BeB⁸⁺ at a bond length of 0.25: from a local energy fitted at a few configurations to a proof

An electron moves around two fixed nuclei on the z axis: A, of charge 5, at z = −0.125, and B, of charge 4, at z = 0.125. The boron nucleus is A, not B. The electron's distances are a from A and b from B. E is the ground-state energy. In atomic units, without the constant Coulomb energy between A and B,
  H = −∇²/2 + V, with V = −5/a − 4/b.
A large variational calculation gives E ≈ −28.4036 (computed), and the continuum starts at 0. The task is to prove a lower bound without a basis set.

Use the prolate spheroidal coordinates λ = 4(a + b) and μ = 4(a − b), and let p = λ² − μ², so that λ ≥ 1, −1 ≤ μ ≤ 1 and V = 8μ/p − 72λ/p. The lowest state is unique and has no nodes, so it is a function of λ and μ. With Δ = ∇²,
  |∇λ|² = 64(λ² − 1)/p, |∇μ|² = 64(1 − μ²)/p, ∇λ·∇μ = 0, Δλ = 128λ/p, Δμ = −128μ/p.

The local energy of φ = exp(−S) is
  W = Hφ/φ = V + ΔS/2 − |∇S|²/2.
For any state ψ of this form, integration by parts gives ⟨ψ|H − W|ψ⟩ = ∫|∇ψ − ψ∇φ/φ|²/2 ≥ 0, so E ≥ inf W (Barta's inequality). Here S must be finite inside the region. It may have cusps, but no kink across a surface, which would add a delta function to W. It is easy to choose the coefficients that maximize the lowest W on a sample of configurations, but that proves nothing, since the optimum tends to push W down wherever it is not sampled. So minimize W numerically to find a counterexample, a simple configuration where W is lower, add it to the sample, and optimize again. The coefficients are rounded one at a time, optimizing the rest again. Rounding can lower W a little. The final bound is a round number just below inf W, and its gap to E comes from the printed numbers. Where W can diverge, the constraint is that its leading coefficient is not negative. Limits are for ε → 0⁺.

Take S = αλ + βμ + γ ln(4 − μ) + δ ln(1 + λ), for which
  W = 8(8α − 9)λ/p + 8(1 − 8β)μ/p + 64δλ/(p(1 + λ)) − 32δ(λ² − 1)/(p(1 + λ)²) + 64γμ/(p(4 − μ)) − 32γ(1 − μ²)/(p(4 − μ)²) − 32(α + δ/(1 + λ))²(λ² − 1)/p − 32(1 − μ²)(β − γ/(4 − μ))²/p.
The last two terms of S were picked by scanning about 30 simple ones, with constants sized from the variational wave function. That scan already optimized S over all configurations, and proved E ≥ −29.03 with
  S = 0.952λ + 1.392μ + 5 ln(4 − μ) − 0.187 ln(1 + λ).
Here the coefficients are found again from a sample, and the known optimum's gap to E sets how finely to round, and when to stop.

Begin with a sample of typical configurations, drawn at random from the variational wave function and moved to the nearest points of a coarse grid:
  λ = 2, μ = −0.5 (0.19 from A): W ≈ −39.47 + 34.13α + 8.533β − 2.212γ + 8.533δ − (5.06α + 1.687δ)² − (2.53β − 0.5622γ)²
  λ = 1, μ = −0.5 (between A and B, 0.063 from A): W ≈ −101.3 + 85.33α + 42.67β − 11.06γ + 42.67δ − (5.657β − 1.257γ)²
  λ = 1.2, μ = 0 (in the midplane): W ≈ −60 + 53.333α − 1.3889γ + 22.222δ − (3.1269α + 1.4213δ)² − (4.714β − 1.1785γ)²
  λ = 3, μ = −0.5 (0.31 from A): W ≈ −25.14 + 21.94α + 3.657β − 0.9481γ + 3.657δ − (5.409α + 1.352δ)² − (1.656β − 0.368γ)²
  λ = 3, μ = −1 (on the axis, 0.25 from A): W = −32α² − 16αδ − 2δ² + 24α + 8β − 8γ/5 + 4δ − 28

Round 1. The best coefficients for the sample are about δ = −0.081, γ = −13, β = −2.6 and α = 0.592, and the lowest W in it is then −24.58. That is above the computed E, so W must be lower somewhere else.
A counterexample is λ = 1 + ε, μ = 1 (at B), where
  εW → 32α − 32β + 32γ/3 + 16δ − 32.
With these coefficients that is −70, so W → −∞. Add it to the sample.

Round 2. The best coefficients for the sample are about δ = −0.135, γ = 3.9, β = 1.127 and α = 0.895, and the lowest W in it is then −28.02. That is above the computed E, so W must be lower somewhere else.
A counterexample is λ = 1, μ = ε − 1 (at A), where
  εW → 32α + 32β − 6.4γ + 16δ − 40.
With these coefficients that is −2.4, so W → −∞. Add it to the sample.

Round 3. The best coefficients for the sample are about δ = −0.116, γ = 4.18, β = 1.24 and α = 0.905, and the lowest W in it is then −28.07. That is above the computed E, so W must be lower somewhere else.
A counterexample is λ = 1, μ = 0.98 (between A and B, 0.0025 from B), where
  W ≈ −1620.2 + 1616.16α − 1583.84β + 520.941γ + 808.081δ − (5.65685β − 1.87313γ)².
With these coefficients that is −38.4. Add it to the sample.

Round 4. The best coefficients for the sample are about δ = −0.117, γ = 4.22, β = 1.247 and α = 0.906, and the lowest W in it is then −28.10. That is above the computed E, so W must be lower somewhere else.
A counterexample is λ = 1, μ = 0.9 (between A and B, 0.013 from B), where
  W ≈ −341.05 + 336.84α − 303.16β + 94.463γ + 168.42δ − (5.6569β − 1.8248γ)².
With these coefficients that is −35.40. Add it to the sample.

Round 5. The best coefficients for the sample are about δ = −0.12, γ = 4.41, β = 1.283 and α = 0.909, and the lowest W in it is then −28.19. That is above the computed E, so W must be lower somewhere else.
A counterexample is λ = 1, μ = 0.7 (between A and B, 0.038 from B), where
  W ≈ −130.2 + 125.49α − 87.843β + 23.681γ + 62.745δ − (5.6569β − 1.7142γ)².
With these coefficients that is −32.02. Add it to the sample.

Round 6. The best coefficients for the sample are about δ = −0.136, γ = 4.9, β = 1.377 and α = 0.921, and the lowest W in it is then −28.45.
A counterexample is λ = 1, μ = 0.5 (between A and B, 0.063 from B), where
  W ≈ −90.667 + 85.333α − 42.667β + 9.5782γ + 42.667δ − (5.6569β − 1.6162γ)².
With these coefficients that is −29.71. Add it to the sample.

Round 7. The best coefficients for the sample are about δ = −0.059, γ = 4.4, β = 1.264 and α = 0.896, and the lowest W in it is then −28.52.
A counterexample is λ = 1.1, μ = −1 (on the axis, 0.013 from A), where
  W ≈ −415.24 + 335.24α + 304.76β − 60.952γ + 152.38δ − (5.6569α + 2.6937δ)².
With these coefficients that is −30.93. Add it to the sample.

Round 8. The best coefficients for the sample are about δ = −0.056, γ = 4.42, β = 1.274 and α = 0.897, and the lowest W in it is then −28.54.
A counterexample is λ = 1.3, μ = −1 (on the axis, 0.038 from A), where
  W ≈ −147.246 + 120.58α + 92.7536β − 18.5507γ + 46.3768δ − (5.65685α + 2.4595δ)².
With these coefficients that is −29.88. Add it to the sample.

Round 9. The best coefficients for the sample are about δ = −0.05, γ = 4.5, β = 1.302 and α = 0.899, and the lowest W in it is then −28.57.
A counterexample is λ = 1.4, μ = 0.6 (0.10 from B), where
  W ≈ −60 + 56α − 24β + 5.952γ + 20δ − (4.382α + 1.826δ)² − (3.578β − 1.052γ)².
With these coefficients that is −29.93. Add it to the sample.

Round 10. The best coefficients for the sample are about δ = −0.147, γ = 5.44, β = 1.487 and α = 0.934, and the lowest W in it is then −28.74.
A counterexample is λ = 1.3, μ = 0.4 (0.11 from B), where
  W ≈ −59.085 + 54.379α − 16.732β + 3.2922γ + 20.915δ − (3.7989α + 1.6517δ)² − (4.1915β − 1.1643γ)².
With these coefficients that is −29.28. Add it to the sample.

Round 11. The best coefficients for the sample are about δ = −0.057, γ = 5.06, β = 1.404 and α = 0.91, and the lowest W in it is then −28.93.
A counterexample is λ = 2, μ = −1 (on the axis, 0.13 from A), where
  W = −32α² − 64αδ/3 − 32δ²/9 + 128α/3 + 64β/3 − 64γ/15 + 32δ/3 − 152/3.
With these coefficients that is −29.49. Add it to the sample.

Round 12. The best coefficients for the sample are about δ = −0.19, γ = 5, β = 1.392 and α = 0.9534, and the lowest W in it is then −29.00.
A counterexample is λ = 1/ε + 1, μ = 0 (far away, in the midplane), where
  W → −32α².
With these coefficients that is −29.09. Add it to the sample.

Round 13. The best coefficients for the sample are about δ = −0.18, γ = 4.9, β = 1.374 and α = 0.951, and the lowest W in it is then −29.01.
A counterexample is λ = 2, μ = 0.5 (0.19 from B), where
  W ≈ −37.33 + 34.13α − 8.533β + 1.916γ + 8.533δ − (5.06α + 1.687δ)² − (2.53β − 0.7228γ)².
With these coefficients that is −29.07. Add it to the sample.

Round 14. The best coefficients for the sample are about δ = −0.186, γ = 5.1, β = 1.413 and α = 0.952, and the lowest W in it is then −29.01.
No configuration is much lower now. With S = 0.952λ + 1.413μ + 5.1 ln(4 − μ) − 0.186 ln(1 + λ), the inequality W ≥ −29.04, with its denominators cleared, was verified rigorously for all configurations by Bernstein subdivision. That proves E ≥ −29.04, which leaves a gap of 0.64 to the computed E. This bound is worse than the −29.03 that the scan had already proved. Without rounding, the lowest W in the sample could reach −29.00 (computed). So no coefficients can give more than about that, and the rest of the gap needs more terms.